The best shape of cluster for the t–J model on the square bilayer at n = 1/2

Spin-½ electrons move on an infinite two-dimensional lattice with sites A and B in each cell, and the operators c are projected so that no site is doubly occupied. Each cell's bonds, with the far end's cell offset in brackets, are of two types:
  α: A–A(1,0), B–B(1,0), A–A(0,1), B–B(0,1)
  β (between the layers): A–B
Each site has five bonds.

  H = Σ_bonds [−t T_ij + J(S_i·S_j − (1/4) n_i n_j)],

with T_ij = Σ_σ (c†_iσ c_jσ + h.c.), n_i = n_i↑ + n_i↓ and S_i the spin at i. Here t = 1 and J = 0.3. There are n = 1/2 electrons per site, or 1 per cell, and e is the ground-state energy per site.

Which of these clusters of five sites gives the highest lower bound on e? Sites are named by position, so B10 is site B of cell (1,0).
  (a) A00 B00 A01 A11 A12
  (b) A01 B01 A02 A10 A11
  (c) A01 B01 A10 A11 A12
  (d) A00 A01 B01 A02 A11
  (e) A00 A01 B01 A02 B11
  (f) A00 B00 A01 B10 A11
  (g) A00 B00 A01 A11 B11
  (h) A00 B00 A01 A10 A11
  (i) A00 B00 A01 B01 A10

Bounds are rounded outwards (lower ones down, upper ones up). Gaps come from the printed numbers.

Averaging a ground state over the lattice's symmetries keeps its energy and gives equivalent terms equal means. All sites are equivalent. So if a cluster operator h has the same total coefficient, for each type of term, as one cell of H − μ Σ n_i, then 2e − μ = ⟨h⟩, which is at least the lowest level λ of h over all sectors of particle number and Sᶻ. Each bound has its own best μ, and a cluster's means refer to a mixture of the lowest states of h with the right density. A cell has four α bonds and one β bond, so with the sites numbered as listed, equal weights are:
cluster | bonds | shape | weight of a bond (α, β) | of a site
(a) | α 13 34 45, β 12 | path | 4/3, 1 | 2/5
(b) | α 13 15 45, β 12 | tree | 4/3, 1 | 2/5
(c) | α 14 34 45, β 12 | tree | 4/3, 1 | 2/5
(d) | α 12 24 25, β 23 | star | 4/3, 1 | 2/5
(e) | α 12 24 35, β 23 | tree | 4/3, 1 | 2/5
(f) | α 13 24 35, β 12 | path | 4/3, 1 | 2/5
(g) | α 13 34, β 12 45 | path | 2, 1/2 | 2/5
(h) | α 13 14 35 45, β 12 | 4-ring, one dangling site | 1, 1 | 2/5
(i) | α 13 15 24, β 12 34 | 4-ring, one dangling site | 4/3, 1/2 | 2/5

Upper bounds come from trial states. Uncorrelated sites, filled at random, have energy −3/64. A Fermi sea with one fixed spin direction on each site (a net spin of 0.25 per site) gives e ≤ −0.9188. Separate strips holding 4/5 of the bonds, in matrix-product states of bond dimension 120, give e ≤ −0.9319. A gap is the distance from a lower bound to −0.9319, relative to the energy −3/64 + 0.9319 ≈ 0.8850 gained over the uncorrelated sites.

Each bound is at its best μ. N lists the particle numbers in one optimal mixture, with uncertified probabilities.
cluster | equal weights | optimized weights | gap | N | seconds
(a) | −1.7822 | −1.7561 | 93% | 2 (0.50), 3 (0.50) | <0.1
(b) | −1.7478 | −1.6829 | 85% | 2 (0.50), 3 (0.50) | 0.1
(c) | −1.7201 | −1.6896 | 86% | 2 (0.50), 3 (0.50) | <0.1
(d) | −1.5862 | −1.5745 | 73% | 2 (0.65), 3 (0.20), 4 (0.15) | <0.1
(e) | −1.7847 | −1.7084 | 88% | 2 (0.50), 3 (0.50) | <0.1
(f) | −1.8128 | −1.7719 | 95% | 2 (0.50), 3 (0.50) | <0.1
(g) | −1.7873 | −1.7761 | 95% | 2 (0.50), 3 (0.50) | <0.1
(h) | −1.6780 | −1.6547 | 82% | 2 (0.50), 3 (0.50) | <0.1
(i) | −1.7672 | −1.6900 | 86% | 2 (0.50), 3 (0.50) | 0.1

Cluster (d) is best either way. More bonds do not settle it: (h) has 5, against 4 in (d). Reweighting helps (i) most, by 0.0772.

The weights of (g), at μ = −0.55, round to
  h = −4(T_13 + T_34)/2 − (T_12 + T_45)/2 + 1.2(S_1·S_3 + S_3·S_4)/2 + 0.3(S_1·S_2 + S_4·S_5)/2 − 0.3(n_1 n_3 + n_3 n_4)/2 − 0.075(n_1 n_2 + n_4 n_5)/2 + 0.56(n_1 + n_4)/2 + 0.04(n_2 + n_5)/2 + 0.5 n_3.
With 0, 1, 2, … electrons the lowest levels are about 0.00, −2.49, −3.003, −3.002, −2.57, 0.01. The proved minimum gives e ≥ [−3.0026 − 0.55]/2 = −1.7763. A separate certificate, not shown, has less rounded coefficients, and its own minimum over all particle numbers gives −1.7761.

The weights of (h), at μ = 0.02, round to
  h = −2.78(T_13 + T_14)/2 − 1.22(T_35 + T_45)/2 − T_12 + 0.71(S_1·S_3 + S_1·S_4)/2 + 0.49(S_3·S_5 + S_4·S_5)/2 + 0.3 S_1·S_2 + 0.14(n_1 n_3 + n_1 n_4)/2 − 0.44(n_3 n_5 + n_4 n_5)/2 − 0.075 n_1 n_2 − 0.05 n_1 + 0.04 n_2 − 0.1(n_3 + n_4)/2 + 0.07 n_5.
The levels are about 0.00, −2.38, −3.330, −3.328, −2.84, −1.07. The proved minimum gives e ≥ [−3.3304 + 0.02]/2 = −1.6552. A separate certificate with less rounded coefficients gives −1.6547.

For (d), at μ = 0.387, h is the sum over rows of the coefficient times the average of the operators.
operators | equal share | mean at equal shares (uncertified) | optimized coefficient, rounded
n_i, total −0.774:
  n_1, n_4, n_5 | 3/5 | 0.45 | −0.814
  n_2 | 1/5 | 0.54 | 0.179
  n_3 | 1/5 | 0.63 | −0.139
The terms that leave no choice add −4(T_12 + T_24 + T_25)/3 − T_23 + 1.2(S_1·S_2 + S_2·S_4 + S_2·S_5)/3 − 0.3(n_1 n_2 + n_2 n_4 + n_2 n_5)/3 + 0.3 S_2·S_3 − 0.075 n_2 n_3.
The levels are about 0.00, −2.56, −3.536, −3.536, −3.536, −1.71. The proved minimum gives e ≥ [−3.5361 + 0.387]/2 ≥ −1.5746. A separate certificate with less rounded coefficients gives −1.5745. Equal weights let ⟨n_3⟩ exceed ⟨n_1⟩ by 0.18, and the optimum brings both to about 0.50.

The gap 0.6426 of (d) splits among the terms of H by the difference of their uncertified means:
term | coefficient per site | mean in the bound | in the best trial state | part of the gap
T_ij on α bonds | −2 | 0.613 | 0.317 | 0.592
S_i·S_j on α bonds | 0.6 | −0.103 | −0.022 | 0.049
Four smaller terms, not listed, make up 0.002.

Two shapes can share H, each adding its own λ. Pairing (d) with (a), (b), (c), (e), (f), (g), (h) or (i) gains nothing at this precision.

Result: −1.5745 ≤ e ≤ −0.9319, a gap of 73%. The lower bound comes from the separate certificate for cluster (d). The best mean-field energy found, −0.9188, is too high by 0.0131 to 0.6557.

With J tripled, the optimized bounds become (a) −1.9495, (b) −1.8862, (c) −1.8897, (d) −1.7885, (e) −1.9207, (f) −1.9627, (g) −1.9740, (h) −1.8511 and (i) −1.8917, so the lead is unchanged.